Three electrons in a tilted lattice of four wells, in one dimension

Three electrons (ħ = m = 1) move in the continuum between hard walls at x = ±8, in the potential v(x) = 0.5 cos(πx/2) + 0.2x. They have the softened Coulomb repulsion w(r) = 1/√(r² + 1). E is the lowest doublet, and E′ the lowest quartet.

Bounds, including those on w, one-electron levels and Onsager's cost, are rounded outwards (lower ones down, upper ones up). Gaps and the percentage recovered come from the printed numbers.

The lowest one-electron levels are:
orbital | free wavenumber | energy to first order in v | certified at least
1 | (1/16)π | 0.019 + 0 | −1.198
2 | (1/8)π | 0.077 + 0 | −0.492
3 | (3/16)π | 0.173 + 0 | −0.170
4 | (1/4)π | 0.308 − 0.250 | 0.288
5 | (5/16)π | 0.482 + 0 | 0.444
Dropping w gives E ≥ −2 × 1.198 − 0.492 = −2.888, and w ≥ w(16) ≥ 0.062 for each of three pairs raises that to −2.702.

Onsager: w is positive definite, so the three electrons with countercharges 0.8, 1 and 0.8 at −6.5, −5.75 and −2 have energy ≥ 0, self-terms included. In place of their repulsion, v gains 0.8w(|x + 6.5|) + w(|x + 5.75|) + 0.8w(|x + 2|), at a cost of ½(3 + 0.8² + 1² + 0.8²)w(0) + 0.8w(0.75) + 0.8w(3.75) + 0.64w(4.5) ≤ 3.625. The new levels give E ≥ 2 × 0.479 + 0.662 − 3.625 = −2.005, recovering 66% of w's effect (about 1.34).

A preliminary trial state gives E ≤ −1.54. Bazley's inequality w ≥ P[P(w + c)⁻¹P]⁻¹P − c holds for any projection P and shift c > 0. If P keeps the orbital products with energy under the cutoff −1.54 + 3c, all others stay at or above −1.54, and a finite matrix gives the bound. Projected singly, the pairs in the orbitals (1,1,2), even or odd under exchange, would trade means for harmonic means:
pair | number | ⟨w⟩ | 1/⟨1/(w + 0.02)⟩ − 0.02
(1,1) even | 1 | 0.791 | 0.740
(1,2) odd | 1.5 | 0.329 − 0.017 ≈ 0.312 | 0.277
(1,2) even | 0.5 | 0.329 + 0.017 ≈ 0.346 | 0.287
First order is about −2.888 + 0.791 + 1.5 × 0.312 + 0.5 × 0.346 ≈ −1.456. The cutoff −1.48 keeps nine doublets and gives −1.576. The best trial state's main configurations in the first eight orbitals have these uncertified weights.
orbitals | energy | in that matrix's lowest state | in the best trial state
(1,1,2) | −2 × 1.198 − 0.492 = −2.888 | 0.9065 | 0.8966
(1,1,3) | −2 × 1.198 − 0.170 = −2.566 | 0.0829 | 0.0853
(1,1,4) | −2 × 1.198 + 0.288 = −2.108 | 0.0058 | 0.0062
(1,1,5) | −2 × 1.198 + 0.444 = −1.952 | 0.0044 | 0.0047
(2,3,3) | −0.492 − 2 × 0.170 = −0.832 | left out | 0.0022
(1,2,5) | −1.198 − 0.492 + 0.444 = −1.246 | left out | 0.0008
(1,2,3) | −1.198 − 0.492 − 0.170 = −1.860 | 0.0004 | 0.0008
all others | – | under 0.0005 | 0.0034

Rayleigh–Ritz gives upper bounds, and gaps are relative to w's effect, 1.34.
c | cutoff | states | lower | upper | gap | time
0.02 | −1.48 | 9 | −1.576 | −1.530 | 3.4% | 20 ms
0.3 | −0.64 | 25 | −1.554 | −1.538 | 1.2% | 30 ms
0.7 | 0.56 | 79 | −1.5458 | −1.5422 | 0.27% | 30 ms
1.5 | 2.96 | 325 | −1.54378 | −1.54324 | 0.040% | 80 ms
3 | 7.46 | 1207 | −1.543435 | −1.543384 | 0.0038% | 0.78 s
At the fixed cutoff 2.96, c = 0.075 gives −1.54493, c = 0.75 gives −1.54407, c = 1.5 gives −1.54378 and c = 1.65 gives only the omitted states' 2.96 − 3 × 1.65 = −1.99. Altogether −1.543435 ≤ E ≤ −1.543384.

The same method encloses the other state.
state | bound without w | main orbitals and weight | lower | upper | minus E
lowest quartet | −1.860 | (1,2,3), 81% | −0.7484897 | −0.7484842 | [0.7948943, 0.7949508]

Other repulsions give:
w | E | E′ − E
0.1/√(r² + 1) | [−2.74419, −2.74417] | [1.00079, 1.00082]
0.25/√(r² + 1) | [−2.53664, −2.53660] | [0.96423, 0.96429]
0.5/√(r² + 1) | [−2.19911, −2.19899] | [0.90807, 0.90822]
1.5/√(r² + 1) | [−0.90688, −0.90662] | [0.53986, 0.54013]